H₆⁵⁺ as a stretched octahedron: a lower bound from the local energy, built term by term

An electron moves around these fixed nuclei, with positions (x, y, z) in bohr:
  1: charge 1 at (0.71, 0, 0)
  2: charge 1 at (0, 0.71, 0)
  3: charge 1 at (−0.71, 0, 0)
  4: charge 1 at (0, −0.71, 0)
  5: charge 1 at (0, 0, 1.1)
  6: charge 1 at (0, 0, −1.1)
E is the ground-state energy. In atomic units, without the constant repulsion between the nuclei, H = −∇²/2 + V, where V is the sum over the nuclei of −(charge)/(distance from the nucleus). Write Δ for ∇².
A variational calculation with many Gaussians gives E ≈ −5.0976 (computed). The task is to prove a lower bound without a basis set.

Terms that are alike share a coefficient, and are written as sums:
  Σ is over all the nuclei
  Σ_A is over nuclei 1, 2, 3 and 4
  Σ_B is over nuclei 5 and 6
  Σ_K is over the pairs (1, 2), (1, 4), (2, 3) and (3, 4), 1.0 apart
  Σ_L is over the pairs (1, 5), (1, 6), (2, 5), (2, 6), (3, 5), (3, 6), (4, 5) and (4, 6), 1.3 apart
  Σ_M is over the pairs (1, 3) and (2, 4), 1.4 apart
  Σ_T is over the triples (1, 2, 3), (1, 4, 3), (2, 1, 4) and (2, 3, 4)
  Σ_U is over the triples (1, 2, 5), (1, 2, 6), (1, 4, 5), (1, 4, 6), (2, 3, 5), (2, 3, 6), (3, 4, 5) and (3, 4, 6)
Inside a sum, a, b and d are the electron's distances from the first, second and third nucleus. So |∇a| = 1 and Δa = 2/a, and c = ∇a·∇b is the cosine of the angle between the directions to the two nuclei. Also r² = x² + y² + z².

The local energy of φ = exp(−S) is
  W = Hφ/φ = V + ΔS/2 − |∇S|²/2.
For any state ψ, integration by parts gives ⟨ψ|H − W|ψ⟩ = ∫|∇ψ − ψ∇φ/φ|²/2 ≥ 0, so E ≥ inf W (Barta's inequality). Here S must be finite inside the region. It may have cusps, but no kink across a surface, which would add a delta function to W. W is concave in the coefficients of S, so optimizing them is a convex problem with one constraint for each configuration, and only a few constraints are active. Adding a multiple of f to S changes W at the rate Δf/2 − ∇S·∇f. It can raise the best bound by at most its coefficient times the sum of these rates, weighted by the active constraints' Lagrange multipliers. Limits are for ε → 0⁺. Where W diverges, the constraint is that its leading coefficient is not negative, and the rates are those of that coefficient. The rates use the printed coefficients. Multipliers and optimized values are only computed. The multipliers add up to 1, apart from those where W diverges, and negligible ones are left out. “Proved” means that W ≥ the bound was verified for all configurations by interval arithmetic on boxes, with 1/r as a coordinate far away, and with each pole bounded through its coefficient. Proved bounds are rounded down, and the gaps and their percentages come from the bounds and E as printed.

Start with S = α Σ_A(a) + β Σ_B(a), a product of orbitals on all the nuclei. W's poles at the nuclei must not be negative, so α ≥ 1 and β ≥ 1. But far away all the ∇a are parallel, so |∇S|² tends to at least 36, and the best bound is only −18. S needs each cusp only near its own nucleus.

Each new term comes from a scan of simple ones, with additive constants sized from the variational calculation. Every candidate in turn is added, with all the coefficients roughly optimized, and one is picked by how close its bound comes to the computed E, with a penalty for a long formula. The other candidates shown are sampled afterwards, favouring those that gain, but leaving out any that beat it or nearly tie. Pairs of the candidates shown are tried too, though some may be skipped. A pair is kept only if it looks clearly better than those tried that include the term picked and have no tiny coefficient. The search also tries dropping a term that it added earlier. These tries are reported only when they are adopted.

Round 1. About 150 candidates are tried for a term γf, including these:
  f = Σ_M(ln(a² + b²)), Δf = Σ_M(12/(a² + b²) − 4a²/(a² + b²)² − 4b²/(a² + b²)² − 8abc/(a² + b²)²).
  f = ln(Σ(exp(−2a))), for which, with m for the sum, ∇m = Σ((−2 exp(−2a))∇a), Δm = Σ((4 − 4/a) exp(−2a)) and Δf = Δm/m − |∇m|²/m².
  f = Σ_L(b/(1 + a)), Δf = Σ_L(2/(b(1 + a)) − 2b/(a(1 + a)²) − 2c/(1 + a)² + 2b/(1 + a)³).
  f = Σ_M(ab/(0.2 + a + b)), Δf = Σ_M(2a/(b(0.2 + a + b)) + 2b/(a(0.2 + a + b)) + 2c/(0.2 + a + b) − 2a(2 + c)/(0.2 + a + b)² − 2b(2 + c)/(0.2 + a + b)² + 4ab(1 + c)/(0.2 + a + b)³).
With all the coefficients optimized again:
  f | best γ | bound
  Σ_M(ln(a² + b²)) | no gain (meaning under about 1% of what is left to gain)
  ln(Σ(exp(−2a))) | −0.55 | −5.24
  Σ_L(b/(1 + a)) | −0.56 | −5.72
  Σ_M(ab/(0.2 + a + b)) | 1.4 | −6.10
Keep ln(Σ(exp(−2a))), so that S = α Σ_A(a) + β Σ_B(a) + γ ln(Σ(exp(−2a))).
With γ = −0.55, β = 0.19 and α = 0.29, E ≥ −5.249 is proved, which leaves a gap of 0.15 to the computed E.
At the optimum, the active constraints are:
  (1) (0.43, 0.42, 0.44), 0.67 from nucleus 1: multiplier 0.83
  (2) (0.91, 0, 0), 0.20 from nucleus 1: multiplier 0.17

Round 2. About 120 candidates are tried for a term δf, including these:
  f = Σ_L(ln(2 + (a − b)²)), Δf = Σ_L(4(a − b)/(a(2 + (a − b)²)) − 4(a − b)/(b(2 + (a − b)²)) + 4(1 − c)/(2 + (a − b)²) + 8(a − b)²(c − 1)/(2 + (a − b)²)²).
  f = Σ_U(1/(a + b + d)).
  f = Σ_T(ln(a² + b² + d²)).
  f = Σ_K((a − b)²), Δf = Σ_K(12 − 4a/b − 4b/a − 4c).
  f = Σ_M((a − b)⁴), Δf = Σ_M(8(a − b)³/a − 8(a − b)³/b + 24(1 − c)(a − b)²).
  f = Σ_K(ln(a + b)), Δf = Σ_K(2/(a(a + b)) + 2/(b(a + b)) − 2(1 + c)/(a + b)²).
With all the coefficients optimized again:
  f | rates at (1), (2) | weighted sum | best δ | bound
  Σ_L(ln(2 + (a − b)²)) | 1.4, −2.5 | 0.74 | 0.0073 | −5.237
  Σ_U(1/(a + b + d)) | 0.60, 1.9 | 0.82 | 0.095 | −5.178
  Σ_T(ln(a² + b² + d²)) | −1.3, −7.1 | −2.3 | −0.011 | −5.222
  Σ_K((a − b)²) | 1.2, −14 | −1.4 | −0.022 | −5.228
  Σ_M((a − b)⁴) | 6.2, −50 | −3.4 | −0.00090 | −5.240
  Σ_K(ln(a + b)) | −0.99, −1.7 | −1.1 | −0.071 | −5.193
Keep Σ_U(1/(a + b + d)), so that S = α Σ_A(a) + β Σ_B(a) + γ ln(Σ(exp(−2a))) + δ Σ_U(1/(a + b + d)).
With δ = 0.1, γ = −0.55, β = 0.23 and α = 0.33, E ≥ −5.183 is proved, which leaves a gap of 0.085.
At the optimum, the active constraints are:
  (1) (0.02, 0.03, 0.37), 0.73 from nucleus 5: multiplier 0.5
  (2) (0, 1.08, 0), 0.37 from nucleus 2: multiplier 0.5
  (3) (ε, 0.71, 0), on nucleus 2: εW → α − 1.36γ − 0.747δ − 1 (to three digits), multiplier 0.19

Round 3. About 100 candidates are tried for a term ηf, including these:
  f = z²/√(0.5 + r²), Δf = −7z²/((0.5 + r²)√(0.5 + r²)) + 3r²z²/((0.5 + r²)²√(0.5 + r²)) + 2/√(0.5 + r²).
  f = Σ_L(ln(0.2 + (a − b)²)), Δf = Σ_L(4(a − b)/(a(0.2 + (a − b)²)) − 4(a − b)/(b(0.2 + (a − b)²)) + 4(1 − c)/(0.2 + (a − b)²) + 8(a − b)²(c − 1)/(0.2 + (a − b)²)²).
  f = Σ_L(ln(0.5 + (a − b)²)), Δf = Σ_L(4(a − b)/(a(0.5 + (a − b)²)) − 4(a − b)/(b(0.5 + (a − b)²)) + 4(1 − c)/(0.5 + (a − b)²) + 8(a − b)²(c − 1)/(0.5 + (a − b)²)²).
  f = z²/√(2 + r²), Δf = −7z²/((2 + r²)√(2 + r²)) + 3r²z²/((2 + r²)²√(2 + r²)) + 2/√(2 + r²).
With all the coefficients optimized again:
  f | rates at (1), (2), (3) | weighted sum | best η | bound
  z²/√(0.5 + r²) | −0.20, 0.77, 0 | 0.29 | 0.015 | −5.175
  Σ_L(ln(0.2 + (a − b)²)) | 40, 3.0, −2.7 | 21 | 0.00094 | −5.167
  Σ_L(ln(0.5 + (a − b)²)) | 16, 1.9, −2.4 | 8.5 | 0.0051 | −5.159
  z²/√(2 + r²) | 0.18, 0.56, 0 | 0.37 | 0.019 | −5.172
Keep Σ_L(ln(0.5 + (a − b)²)), so that S = α Σ_A(a) + β Σ_B(a) + γ ln(Σ(exp(−2a))) + δ Σ_U(1/(a + b + d)) + η Σ_L(ln(0.5 + (a − b)²)).
With η = 0.005, δ = 0.1, γ = −0.562, β = 0.222 and α = 0.324, E ≥ −5.161 is proved, which leaves a gap of 0.063.

So far, S = 0.324 Σ_A(a) + 0.222 Σ_B(a) − 0.562 ln(Σ(exp(−2a))) + 0.1 Σ_U(1/(a + b + d)) + 0.005 Σ_L(ln(0.5 + (a − b)²))
gives E ≥ −5.161. The gap is 1.2% of the binding energy, −E.

The search went further. Those steps are left out, as each gained little or was not proved, but they did lead to a better bound. The best one proved is E ≥ −5.149, which leaves a gap of 0.051, and comes from
  S = 0.3276 Σ_A(a) + 0.219 Σ_B(a) − 0.57 ln(Σ(exp(−2a))) + 0.11 Σ_U(1/(a + b + d)) + 0.006 Σ_L(ln(0.5 + (a − b)²)) + 0.002 Σ_A(1/(0.2 + a²)) + 0.001 Σ_K(ln(0.2 + (a − b)²)).